A parabolic quantum dot with Dresselhaus coupling

An electron in the continuum plane has H = ½π² + ½r² + 1.25(σ_xπ_x − σ_yπ_y), with π = p, Pauli matrices σ and ħ = m = e = 1. Enclose E, the lowest level with J = L_z − σ_z/2 = −3/2.

Bounds, including intermediate ones, are rounded outwards (lower ones down, upper ones up). Relative gaps and percentages come from the printed numbers.

With n₊ and n₋ circular quanta, L_z = n₊ − n₋ and the energy is 1 + n₊ + n₋. The coupling raises n₊ while turning ↓ to ↑, with the squared element 1.5625(n₊ + 1), and raises n₋ while turning ↑ to ↓, with 1.5625(n₋ + 1). The sector is a chain with energies aᵢ and bonds bᵢ from i to i + 1:
i | n₊, n₋, spin | aᵢ | bᵢ²
0 | 0, 1, ↑ | 2 | 3.125
1 | 0, 2, ↓ | 3 | 1.5625
2 | 1, 2, ↑ | 4 | 4.6875
3 | 1, 3, ↓ | 5 | 3.125
4 | 2, 3, ↑ | 6 | 6.25
5 | 2, 4, ↓ | 7 | 4.6875
6 | 3, 4, ↑ | 8 | 7.8125
7 | 3, 5, ↓ | 9 | 6.25
8 | 4, 5, ↑ | 10 | 9.375
9 | 4, 6, ↓ | 11 | 7.8125

Read as a gauge field, the coupling costs 1.5625, and the diamagnetic inequality gives H ≥ 1 − 1.5625 = −0.5625.

Cutting the chain gives upper bounds. For lower bounds, Cauchy–Schwarz trades each bond b of the tail for shifts −w and −b²/w of its two sites. If the tail then stays above ε, there are at most as many levels below ε as negative pivots dᵢ = aᵢ − ε − bᵢ²/dᵢ₊₁.

Keep 4 sites, with w alternating between 0.79 and 1.1 from b₃ on. Site 4 becomes 6 − 1.1 − 3.125/0.79 ≥ 0.944, and site 5 becomes 7 − 0.79 − 6.25/1.1 ≥ 0.528. Every two sites these rise by 0.022 and 0.58. At ε = 0.395:
  d₃ = 4.605 − 0.79 ≈ 3.815
  d₂ = 3.605 − 4.6875/3.815 ≈ 2.3762975
  d₁ = 2.605 − 1.5625/2.3762975 ≈ 1.947464
  d₀ = 1.605 − 3.125/1.947464 ≈ 0.00035
With no negative pivots, E ≥ 0.395. The plain cut at ε = 0.417 has
  d₃ = 4.583
  d₂ = 3.583 − 4.6875/4.583 ≈ 2.5602
  d₁ = 2.583 − 1.5625/2.5602 ≈ 1.9727
  d₀ = 1.583 − 3.125/1.9727 ≈ −0.0011
With one negative pivot, E ≤ 0.417.

Keep 8 sites, with w alternating between 0.79 and 0.96 from b₇ on. Site 8 becomes 10 − 0.96 − 6.25/0.79 ≥ 1.1286075, and site 9 becomes 11 − 0.79 − 9.375/0.96 ≥ 0.4443750. Every two sites these rise by 0.022 and 0.37. At ε = 0.3985587:
  d₇ = 8.6014413 − 0.79 ≈ 7.81144
  d₆ = 7.6014413 − 7.8125/7.81144 ≈ 6.601306
  d₅ = 6.6014413 − 4.6875/6.601306 ≈ 5.8913545
  d₄ = 5.6014413 − 6.25/5.8913545 ≈ 4.54056472
  d₃ = 4.6014413 − 3.125/4.54056472 ≈ 3.91320092
  d₂ = 3.6014413 − 4.6875/3.91320092 ≈ 2.40357283
  d₁ = 2.6014413 − 1.5625/2.40357283 ≈ 1.951367385
  d₀ = 1.6014413 − 3.125/1.951367385 ≈ 0.00000016
With no negative pivots, E ≥ 0.3985587. The plain cut at ε = 0.3985673 has
  d₇ = 8.6014327
  d₆ = 7.6014327 − 7.8125/8.6014327 ≈ 6.6931537804
  d₅ = 6.6014327 − 4.6875/6.6931537804 ≈ 5.9010902077
  d₄ = 5.6014327 − 6.25/5.9010902077 ≈ 4.542306372
  d₃ = 4.6014327 − 3.125/4.542306372 ≈ 3.913456209
  d₂ = 3.6014327 − 4.6875/3.913456209 ≈ 2.403642371
  d₁ = 2.6014327 − 1.5625/2.403642371 ≈ 1.9513775924
  d₀ = 1.6014327 − 3.125/1.9513775924 ≈ −0.000000058
With one negative pivot, E ≤ 0.3985673.

In exact arithmetic, with gaps relative to the oscillator energy 1:
sites | first w | lower | upper | relative gap | seconds
1 | 1.7 | 0.2 | 2.1 | 1.9 | 0.03
2 | 0.79 | 0.33 | 0.67 | 0.34 | 0.04
3 | 1.3 | 0.38 | 0.49 | 0.11 | 0.04
4 | 0.79 | 0.395 | 0.417 | 0.022 | 0.05
5 | 1.1 | 0.3983 | 0.4026 | 0.0043 | 0.04
6 | 0.79 | 0.39848 | 0.39910 | 6.2e-4 | 0.05
8 | 0.79 | 0.3985587 | 0.3985673 | 8.6e-6 | 0.05
10 | 0.79 | 0.398559576 | 0.398559647 | 7.1e-8 | 0.04

The eigenstate's weights on sites 0 to 7 are about 0.4710, 0.3866, 0.1045, 0.0320, 0.0049, 8.7e-4, 9.4e-5 and 1.2e-5 (uncertified). They give ⟨σ_z⟩ ≈ 0.161. Second-order perturbation theory from site 0 gives 2 − 3.125/1 ≈ −1.125, which is below the best lower bound by 152% of 1.

The lowest level at six values of J:
J | without the coupling | lower | upper
3/2 | 2 | 0.39855 | 0.39856
1/2 | 1 | −0.11494 | −0.11493
−1/2 | 1 | −0.11494 | −0.11493
−3/2 | 2 | 0.39855 | 0.39856
−5/2 | 3 | 1.01835 | 1.01836
−7/2 | 4 | 1.69482 | 1.69483